Building a superpotential for a sum of two powers, one function at a time

In the continuum in three dimensions, H = −∇² + V(r) (ħ = 1, mass ½), with V(r) = r² − 0.2/√r. Bound the lowest level E with ℓ = 0 and with ℓ = 1 by factorizing H. Errors are relative to the kinetic energy.

Bounds are rounded outwards (lower ones down, upper ones up). Errors come from the printed numbers, unless stated otherwise; those marked "under" are worst cases, rounded up.

For ℓ = 0 and any φ(r), let A = d/dr − 1/r + φ. On reduced radial functions H = A†A + L, where L = V + φ′ + 2φ/r − φ², so E ≥ inf L (Barta), as A†A ≥ 0. If the solution of Au = 0 has a finite norm and energy, it gives the upper bound ⟨L⟩. Maximizing inf L is a convex problem. Of 34 candidate terms, each step adds the one that does best and can be rounded and proved in interval arithmetic, with near ties going to the shorter formula. A few of the others, picked by rank, are compared with it, using unrounded and uncertified optima. The tables give each step's bounds, L at a few radii, and the time to round and prove the lower bound. Errors are measured from the middle of the node count's interval.

1. Alone, √r leaves an error of 33%. Using √(0.2 + r) instead would make it 1.2 times as large, and using a constant instead would make it 2.1 times as large. With φ = √r, L = 2.3/√r − r + r² ≥ 2.29, tightest at r ≈ 1.0. Here u = r exp(−2r^(3/2)/3).
2. Adding r removes 97% of the error. That gain would be 89% as large with r/√(25 + r²), under 1% with a constant and under 1% with 1/r. With φ = 0.08√r + 0.946r, L = 2.838 − 0.0064r − 0.15136r^(3/2) + 0.105084r² ≥ 2.782, tightest at r ≈ 1.2. Here u = r exp(−4r^(3/2)/75 − 0.473r²).
3. Adding r e^(−0.5r) removes 99% of the error. That gain would be 93% as large with e^(−0.5r), 88% with r/(4 + r²) and 75% with r/√(4 + r²). With φ = 0.0808√r + 0.96658r − 0.03804r e^(−0.5r), L = 0.002/√r + 2.89974 − 0.00652864r − 0.156199328r^(3/2) + 0.0657231036r² − 0.11412e^(−0.5r) + 0.01902r e^(−0.5r) + 0.006147264r^(3/2) e^(−0.5r) + 0.0735374064r²e^(−0.5r) − 0.0014470416r²e^(−r) ≥ 2.794824, tightest at r ≈ 0.65 and 1.6.
4. Adding r e^(−0.04r²) removes 36% of the error. That gain would be 95% as large with r/√(25 + r²). With φ = 0.0806√r + 0.968r − 0.0372r e^(−0.5r) − 0.001778r e^(−0.04r²), φ′ = 0.0403/√r + 0.968 + 0.0186(r − 2)e^(−0.5r) + 0.00007112(2r² − 25)e^(−0.04r²) and L ≥ 2.794849, tightest at r ≈ 0.87 and 1.8.

A validated node count gives 2.79489377 < E < 2.79489378, with a kinetic energy near 1.53.
step | lower | error | upper | error | L(0.2) | L(0.62) | L(1.1) | L(1.6) | L(3) | time
1 | 2.29 | 33% | 2.94 | 9.5% | 4.98 | 2.69 | 2.30 | 2.78 | 7.33 | 8 ms
2 | 2.782 | 0.84% | 2.794934 | 0.0026% | 2.827 | 2.801 | 2.783 | 2.790 | 2.978 | 20 ms
3 | 2.794824 | 0.0046% | 2.794893797 | under 2×10⁻⁶% | 2.794858 | 2.794824 | 2.794860 | 2.794829 | 2.80260 | 80 ms
4 | 2.794849 | 0.0029% | 2.794893781 | under 8×10⁻⁷% | 2.794888 | 2.794883 | 2.794864 | 2.794859 | 2.79948 | 0.1 s

Refitting without one term multiplies the final unrounded error by ∞ (√r), 740 (r), 210 (r e^(−0.5r)) and 1.6 (r e^(−0.04r²)). At step 4 the dual optimum (uncertified), the lowest-energy distribution that these terms can't rule out, puts probabilities 0.0315, 0.6756 and 0.2929 at r ≈ 0.1454, 0.8596 and 1.824. Its ⟨r⟩ ≈ 1.12 and ⟨V⟩ ≈ 1.27 compare with the true 1.12 and 1.27.

For ℓ = 1, L = V + φ′ + 4φ/r − φ².

1. Alone, √r leaves an error of 20%. Using √(0.5 + r) instead would make it 1.3 times as large, and using a constant instead would make it 2.0 times as large. With φ = 1.2√r, L = 5.2/√r − 1.44r + r² ≥ 4.33, tightest at r ≈ 1.5. Here u = r² exp(−0.8r^(3/2)).
2. Adding r removes 99% of the error. That gain would be 93% as large with r e^(−r). With φ = 0.0445√r + 0.973r, L = 0.00025/√r + 4.865 − 0.00198025r − 0.086597r^(3/2) + 0.053271r² ≥ 4.8229, tightest at r ≈ 1.5. Here u = r² exp(−89r^(3/2)/3000 − 0.4865r²).
3. Adding r e^(−0.5r) removes 98% of the error. That gain would be 99% as large with e^(−0.5r). With φ = 0.047√r + 0.9808r − 0.020075r e^(−0.5r), L = 0.0115/√r + 4.904 − 0.002209r − 0.0921952r^(3/2) + 0.03803136r² − 0.100375e^(−0.5r) + 0.0100375r e^(−0.5r) + 0.00188705r^(3/2) e^(−0.5r) + 0.03937912r²e^(−0.5r) − 0.000403005625r²e^(−r) ≥ 4.82921, tightest at r ≈ 0.93 and 1.9.

A validated node count gives 4.82932796 < E < 4.82932797, with a kinetic energy near 2.52.
step | lower | error | upper | error | L(0.5) | L(0.99) | L(1.5) | L(2) | L(3) | time
1 | 4.33 | 20% | 4.94 | 4.4% | 6.88 | 4.78 | 4.34 | 4.80 | 7.68 | 9 ms
2 | 4.8229 | 0.26% | 4.829341 | 0.00052% | 4.8471 | 4.8302 | 4.8230 | 4.8294 | 4.8887 | 30 ms
3 | 4.82921 | 0.0047% | 4.829327993 | under 2×10⁻⁶% | 4.82993 | 4.82921 | 4.82926 | 4.82922 | 4.83264 | 70 ms

At step 3 the dual optimum (uncertified), the lowest-energy distribution that these terms can't rule out, puts probabilities 0.44 and 0.56 at r ≈ 0.947 and 1.93. Its ⟨r⟩ ≈ 1.50 and ⟨V⟩ ≈ 2.31 compare with the true 1.50 and 2.31.

These factorizations alone put the excitation energy between 2.03431 and 2.03448.